Zero-point energy of ¹¹⁵In³¹P from local energies

The ³Π state of ¹¹⁵In³¹P, not rotating and with electron spin ignored, is modelled in cm⁻¹ on the whole line by

H = −1.354 d²/dx² + V, V = 17150y² + 1600y⁴, y = 1 − e⁻ˣ < 1.

Here x = 1.4(r − 2.441) for a bond length r in Å, and the reduced mass 24.397 u gives the kinetic coefficient K = 1.354. V was fitted to CCSD(T)/def2-TZVPP energies from 2.22 to 2.85 Å (rms error 0.7 cm⁻¹ about its unrounded minimum) and made to keep a single well outside that range; the rounded numbers define H.

Enclose the lowest eigenvalue E₀, and test the spectroscopic formulas for ¹¹⁵In³¹P against it. All claims are about this model, not about experiment.

Bounds, including any figure marked "at least", are rounded outwards (lower ones down, upper ones up). Slacks and percentages come from the printed numbers.

Expanding, V = 17150(x² − x³ + 0.6766x⁴ + …). Perturbation theory then gives levels Y₀₀ + ωₑ(v + ½) − ωₑxₑ(v + ½)², with ωₑ = 2√(1.354·17150) = 304.769421, ωₑxₑ = 1.164519 and Dunham's constant Y₀₀ = 0.047370.

A Morse curve D(y − η)² has levels (2v + 1)√(KD)(1 − η) − K(v + ½)². With D = 17164 and η = 0, V minus that curve is about −14y² + 1600y⁴, which is at least −0.031 (lowest at y = −0.066). So

E₀ ≥ √(1.354·17164) − 1.354/4 − 0.031 ≥ 152.077.

For A = d/dx + W(y), H = K A†A + U with U = V − KW² + K(1 − y)dW/dy, so E₀ ≥ min U. A linear W repeats the Morse comparison. A term wy² in W keeps U bounded below for |w| < √(1600/1.354) = 34.4. Take

W = −0.5 + 112.59y,
U ≈ 152.1084 − 13.99y² + 1600y⁴.

U has minima 152.0778 at y = −0.066 and 152.0778 at y = 0.066, so E₀ ≥ 152.077. That is no real gain over the Morse bound. It is still 0.064 under the best upper bound below, 152.1405329. In an uncertified grid solution the discarded K⟨A†A⟩ accounts for 7.3×10⁻⁵ cm⁻¹, and the rest is the mean of U above the bound.

From above, take φ = exp(−112.2x − 112.7e⁻ˣ). Integrating by parts, 225.4⟨yⁿ⁺¹⟩ = (1 − n)⟨yⁿ⟩ + n⟨yⁿ⁻¹⟩, so ⟨y⟩ = 0.004437, ⟨y²⟩ = 0.00443655723, ⟨y³⟩ = 1.968×10⁻⁵ and ⟨y⁴⟩ = 5.88745×10⁻⁵. The kinetic energy is 1.354·112.2/2, and

E₀ ≤ ⟨H⟩ ≈ 75.9594000 + 76.0869565 + 0.0941992, at most 152.140556.

The local energy Hφ/φ ≈ 152.257 − 47.55y² + 1600y⁴ has variance σ² = 0.026805. Also V ≥ 17200y² − 1, which puts E₁ above 453.7. Temple's inequality, E₀ ≥ ⟨H⟩ − σ²/(E₁ − ⟨H⟩), then lowers ⟨H⟩ by 0.026805/(453.7 − 152.140556) ≈ 0.0000889, to E₀ ≥ 152.140466.

Now multiply φ by a polynomial F(y). Any positive ψ gives Barta's bound E₀ ≥ min Hψ/ψ, which is the factorization with W = −ψ′/ψ; a linear program chooses F for it. Temple's bound uses the F of lowest energy (Ritz's). Each slack is the distance below 152.1405329, relative to the anharmonic shift |E₀ − ωₑ/2| = 0.244.

degree ≤ | Barta | slack | Temple | slack | Ritz (upper) | time
0 | 151.90 | 99% | 152.140466 | 0.027% | 152.140556 | 100 ms
2 | 152.076 | 26% | 152.140467 | 0.027% | 152.140554 | 400 ms
4 | 152.079 | 25% | 152.1405315 | 0.00057% | 152.1405332 | 500 ms
6 | 152.1386 | 0.79% | 152.1405328 | 4.1×10⁻⁵% | 152.1405329 | 700 ms
8 | 152.140471 | 0.025% | 152.1405328 | 4.1×10⁻⁵% | 152.1405329 | 2.8 s

Barta's certificate for degree ≤ 4 is F = 1 + 0.0003y + 0.055y² + 0.059y³ + 0.009y⁴. Its local energy dips to 152.0794 at y = −0.069 and 152.0791 at y = 0.063, while φ has an rms width of 0.066 in y. Sturm's theorem shows that neither F nor (H − 152.079)(Fφ)/φ has a root with y ≤ 1.

Barta's bound passes Temple's for φ alone at degree 8. For ¹¹⁵In³¹P the best enclosure is 152.1405328 ≤ E₀ ≤ 152.1405329 cm⁻¹. Hence ωₑ/2 = 152.385 is too high by at least 0.24, ωₑ/2 − ωₑxₑ/4 = 152.0936 is too low by at least 0.046 and ωₑ/2 − ωₑxₑ/4 + Y₀₀ = 152.140951 is too high by at least 0.00041.

Gaps and ratios use the printed bounds unless stated. Intermediate decimals and uncertified values are each rounded from full precision. The final lower bound is the table's at degree 6, and the worked certificates are lower rungs.